The monomer–dimer gas on the hyperoctagon lattice with two types of bond

The infinite hyperoctagon lattice has sites A, B, C and D in each cell (r₁,r₂,r₃). With a bare letter meaning cell 0, the bonds of type 1 are the translates of A–C(1,0,0), A–D(0,0,−1), B–C and B–D; those of type 2 are the translates of A–B and C–D(0,1,0). Dimers cover bonds, no two sharing a site, with activity z on type 1 and 2z on type 2, where z = 1/2. Bound the pressure p = lim (ln Z)/N per site.

Bounds are rounded outwards (lower ones down, upper ones up). Gaps and percentages come from the printed numbers.

By Heilmann–Lieb the matching polynomial's roots are real, with squares x ≤ 4×3 = 12, as a path continues along bonds of total weight at most 3. So p is the mean of g(x) = ½ ln(1 + (1/2)x), whose derivatives alternate in sign. By Godsil, ⟨xᵏ⟩ counts closed walks of length 2k on the tree of self-avoiding paths, each outward step weighted by its activity over z.

From any site, the paths of 1, 2, … steps weigh 4, 10, 26, 66, 170, and the closed walks of 2, 4, … steps 4, 4² + 2×3 + 2×2 = 26, 4³ + 2×4×10 + 2×3² + 2×2² + 26 = 196, then 1590 and 13484.
With six rings of 10 bonds per cell, of total weight 72, the mean first departs from that on the tree of all non-reversing paths at k = 10: 817677796 − 20×72/4 = 817677436.

For k = 0, 1, …, the moments mₖ = ⟨xᵏ⟩ begin 1, 4, 26, 196, 1590, 13484, 117836, 1052440. The means of (12 − x)xᵏ begin 8, 22, 116, 762, 5596, 43972.

A Gauss, Radau or Lobatto rule replaces the spectrum by a few weighted nodes with the same moments up to order K, fixing none, one or both ends of x's range as nodes. The others are the roots of a polynomial that is orthogonal under the weight which vanishes at those ends. The rule integrates a Hermite interpolant of g, whose remainder has one sign, so rules with a node at 0 give lower bounds and the others upper bounds.
K = 1: Lobatto gives (2/3) g(0) + (1/3) g(12), so p ≥ 0.324.
   Gauss gives g(4), so p ≤ 0.550.
K = 2: Radau gives (5/13) g(0) + (8/13) g(13/2), so p ≥ 0.445.
   Radau gives (32/37) g(11/4) + (5/37) g(12) ≈ 0.3741 + 0.1315, so p ≤ 0.506.
K = 3: Lobatto gives (37/116) g(0) + 0.6202 g(58/11) + (9/148) g(12) ≈ 0 + 0.400 + 0.059, so p ≥ 0.459.
   Gauss, from the roots of 5x² − 46x + 54, gives 0.5932 g((23 − √259)/5) + 0.4068 g((23 + √259)/5) ≈ 0.156 + 0.324, so p ≤ 0.480.
K = 4: Radau, from the roots of 27x² − 316x + 731, gives (169/731) g(0) + 0.47757 g(3.1741) + 0.29124 g(8.5296) ≈ 0 + 0.22697 + 0.24188, so p ≥ 0.4688.
   Radau, from the roots of 111x² − 886x + 827, gives 0.5224 g(1.079) + 0.45025 g(6.903) + (169/6179) g(12) ≈ 0.1127 + 0.3362 + 0.0266, so p ≤ 0.4755.
K = 5: Lobatto, from the roots of 827x² − 8680x + 17123, gives 0.2042 g(0) + 0.44172 g(2.6334) + 0.34134 g(7.8623) + 0.01275 g(12) ≈ 0 + 0.18555 + 0.27232 + 0.01241, so p ≥ 0.4702.
   Gauss, from the roots of 169x³ − 2432x² + 8753x − 4904, gives 0.4056 g(0.6841) + 0.37949 g(4.7200) + 0.21492 g(8.9864) ≈ 0.05966 + 0.22996 + 0.18306, so p ≤ 0.4727.
K = 6: Radau, from the roots of 2452x³ − 41459x² + 199248x − 238291, gives 0.1622 g(0) + 0.36066 g(1.7956) + 0.31203 g(5.8316) + 0.16515 g(9.2810) ≈ 0 + 0.11554 + 0.21296 + 0.14285, so p ≥ 0.47135.
   Radau, from the roots of 1234x³ − 16265x² + 51996x − 24685, gives 0.36836 g(0.57298) + 0.36436 g(4.1069) + 0.261445 g(8.50081) + 0.0058363 g(12) ≈ 0.04640 + 0.20336 + 0.21678 + 0.00568, so p ≤ 0.47222.

Gaps are relative to the last row's midpoint, p ≈ 0.472, and some odd K are skipped.
K | p ≥ | p ≤ | gap/p
6 | 0.47135 | 0.47222 | 0.18%
7 | 0.47153 | 0.47186 | 0.070%
8 | 0.47167 | 0.47180 | 0.028%
10 | 0.471718 | 0.471738 | 0.0042%
12 | 0.4717254 | 0.4717283 | 0.00061%
14 | 0.47172646 | 0.47172691 | 9.5×10⁻⁵%
These rules and 16 exact moments took 0.4 s. The Mayer series begins 1 − 13/8 + 49/12 − 795/64 ≈ −8.964, with growing terms. At K = 8, knowing only x ≤ 24 gives p ≤ 0.47183, and having no ceiling p ≤ 0.47186, which multiply the gap by 1.2 and 1.5.

The covered share of the sites is ρ = ⟨zx/(1 + zx)⟩. Its derivatives in x alternate too, and the rules without the top node are Padé approximants. These are the first few.
ρ ≤ 4z/(1 + 4z) ≤ 0.6667
ρ ≥ 8z/(2 + 13z) ≥ 0.4705
ρ ≤ (20z + 54z²)/(5 + 46z + 54z²) ≤ 0.5663
ρ ≥ (108z + 562z²)/(27 + 316z + 731z²) ≥ 0.5288
ρ ≤ (676z + 5334z² + 4904z³)/(169 + 2432z + 8753z² + 4904z³) ≤ 0.5458
K = 14 gives 0.5410055 ≤ ρ ≤ 0.5410109. The Bethe approximation, which ignores rings, gives p ≈ 0.47172642, and that lies 8.5×10⁻⁶% of p below the lower bound.